Concavity in a coupling for the three-state quantum Potts model on an open chain of three sites

The bonds ⟨ij⟩ are 1–2, 2–3. Each site has one of three colours. A bond with equal colours has energy J, and each change of one site's colour has amplitude −h. Bound the lowest eigenvalue E(J) over the whole range given, and at its midpoint the ground-state mean O of dH/dJ, which is the number of bonds with equal colours.
  (a) h = 1; −2 ≤ J ≤ 0
  (b) h = 2 on site 2 and 1 elsewhere; −3 ≤ J ≤ 1
  (c) h = 1; 4 ≤ J ≤ 8
  (d) h = 1; −7 ≤ J ≤ −5

Bounds are rounded outwards (lower ones down, upper ones up). Percentages come from the rounded numbers as printed.

(a) No off-diagonal element is positive, so by Perron–Frobenius some ground state is nonnegative and has every symmetry. Up to the site permutation (1 3), and renaming the colours, the amplitudes (with their weights) are ψ₁ on AAA (3), ψ₂ on AAB (12), ψ₃ on ABA (6), ψ₄ on ABC (6). The weight w counts the configurations that share an amplitude. H is symmetric for the squared norm Σ wψ², and ⟨H⟩ = Σ wψ(Hψ)/Σ wψ². On the amplitudes, H acts as
  (Hψ)₁ = 2Jψ₁ − 4ψ₂ − 2ψ₃
  (Hψ)₂ = −ψ₁ + (−2 + J)ψ₂ − ψ₃ − 2ψ₄
  (Hψ)₃ = −ψ₁ − 2ψ₂ − ψ₃ − 2ψ₄
  (Hψ)₄ = −4ψ₂ − 2ψ₃

For any positive ψ, the lowest level is a weighted average of the entry-by-entry ratios Hψ/ψ, as the overlap of ψ with that nonnegative ground state shows. So the least ratio is a lower bound (Barta). Barta's bound at the two ends:
  at J = −2, ψ = (53, 35, 26, 25) gives Hψ = (−404, −269, −199, −192) and E ≥ −269/35 ≥ −7.69
  at J = 0, ψ = (1, 1, 1, 1) gives Hψ = (−6, −6, −6, −6) and E ≥ −6
A minimum of linear functions is concave, so in between E lies above the chord through these bounds: E ≥ −6 + 0.845J.

The trial state (7, 6, 5, 5) gives
  E ≤ [−714 − 2448 − 1020 − 1020 + (294 + 432)J]/(147 + 432 + 150 + 150) = (−5202 + 726J)/879,
so −6.845 ≤ E(−1) ≤ −6.74. The midpoint's ground state is a trial state at both ends, so E(midpoint ± s) ≤ E(midpoint) ± sO. Thus (−6 + 6.74) ≤ O ≤ (−6.74 + 7.69), or 0.740 ≤ O ≤ 0.950. Numerically (uncertified) E(−1) ≈ −6.745 and O ≈ 0.828, so the range is 25% of |O|.

(b) Now
  (Hψ)₁ = 2Jψ₁ − 4ψ₂ − 4ψ₃
  (Hψ)₂ = −ψ₁ + (−3 + J)ψ₂ − ψ₃ − 3ψ₄
  (Hψ)₃ = −2ψ₁ − 2ψ₂ − 2ψ₃ − 2ψ₄
  (Hψ)₄ = −6ψ₂ − 2ψ₃

Barta's bound at the two ends:
  at J = −3, ψ = (57, 36, 28, 26) gives Hψ = (−598, −379, −294, −272) and E ≥ −379/36 ≥ −10.53
  at J = 1, ψ = (46, 51, 57, 57) gives Hψ = (−340, −376, −422, −420) and E ≥ −422/57 ≥ −7.41
The chord gives E ≥ −8.19 + 0.78J.

The trial state (10, 9, 8, 8) gives
  E ≤ [−2040 − 7452 − 3360 − 3360 + (600 + 972)J]/(300 + 972 + 384 + 384) = (−16212 + 1572J)/2040,
so −8.970 ≤ E(−1) ≤ −8.71. The ends then give (−7.41 + 8.71)/2 ≤ O ≤ (−8.71 + 10.53)/2, or 0.650 ≤ O ≤ 0.910. Numerically E(−1) ≈ −8.718 and O ≈ 0.771, so the range is 34% of |O|.

(c) Now
  (Hψ)₁ = 2Jψ₁ − 4ψ₂ − 2ψ₃
  (Hψ)₂ = −ψ₁ + (−2 + J)ψ₂ − ψ₃ − 2ψ₄
  (Hψ)₃ = −ψ₁ − 2ψ₂ − ψ₃ − 2ψ₄
  (Hψ)₄ = −4ψ₂ − 2ψ₃

Barta's bound at the two ends:
  at J = 4, ψ = (20, 31, 60, 57) gives Hψ = (−84, −132, −256, −244) and E ≥ −244/57 ≥ −4.29
  at J = 8, ψ = (9, 16, 51, 46) gives Hψ = (−22, −56, −184, −166) and E ≥ −83/23 ≥ −3.61
The chord gives E ≥ −4.97 + 0.17J.

The trial state (3, 5, 13, 12) gives
  E ≤ [−414 − 3000 − 3900 − 3312 + (54 + 300)J]/(27 + 300 + 1014 + 864) = (−10626 + 354J)/2205,
so −3.950 ≤ E(6) ≤ −3.85. The ends then give (−3.61 + 3.85)/2 ≤ O ≤ (−3.85 + 4.29)/2, or 0.120 ≤ O ≤ 0.220. Numerically E(6) ≈ −3.856 and O ≈ 0.163, so the range is 61% of |O|.

(d) Now
  (Hψ)₁ = 2Jψ₁ − 4ψ₂ − 2ψ₃
  (Hψ)₂ = −ψ₁ + (−2 + J)ψ₂ − ψ₃ − 2ψ₄
  (Hψ)₃ = −ψ₁ − 2ψ₂ − ψ₃ − 2ψ₄
  (Hψ)₄ = −4ψ₂ − 2ψ₃

Barta's bound at the two ends:
  at J = −7, ψ = (52, 11, 6, 4) gives Hψ = (−784, −165, −88, −56) and E ≥ −196/13 ≥ −15.08
  at J = −5, ψ = (53, 17, 10, 8) gives Hψ = (−618, −198, −113, −88) and E ≥ −618/53 ≥ −11.67
The chord gives E ≥ −3.145 + 1.705J.

The trial state (13, 3, 2, 1) gives
  E ≤ [−624 − 828 − 276 − 96 + (1014 + 108)J]/(507 + 108 + 24 + 6) = (−1824 + 1122J)/645,
so −13.375 ≤ E(−6) ≤ −13.26. The ends then give (−11.67 + 13.26) ≤ O ≤ (−13.26 + 15.08), or 1.590 ≤ O ≤ 1.820. Numerically E(−6) ≈ −13.284 and O ≈ 1.719, so the range is 13% of |O|.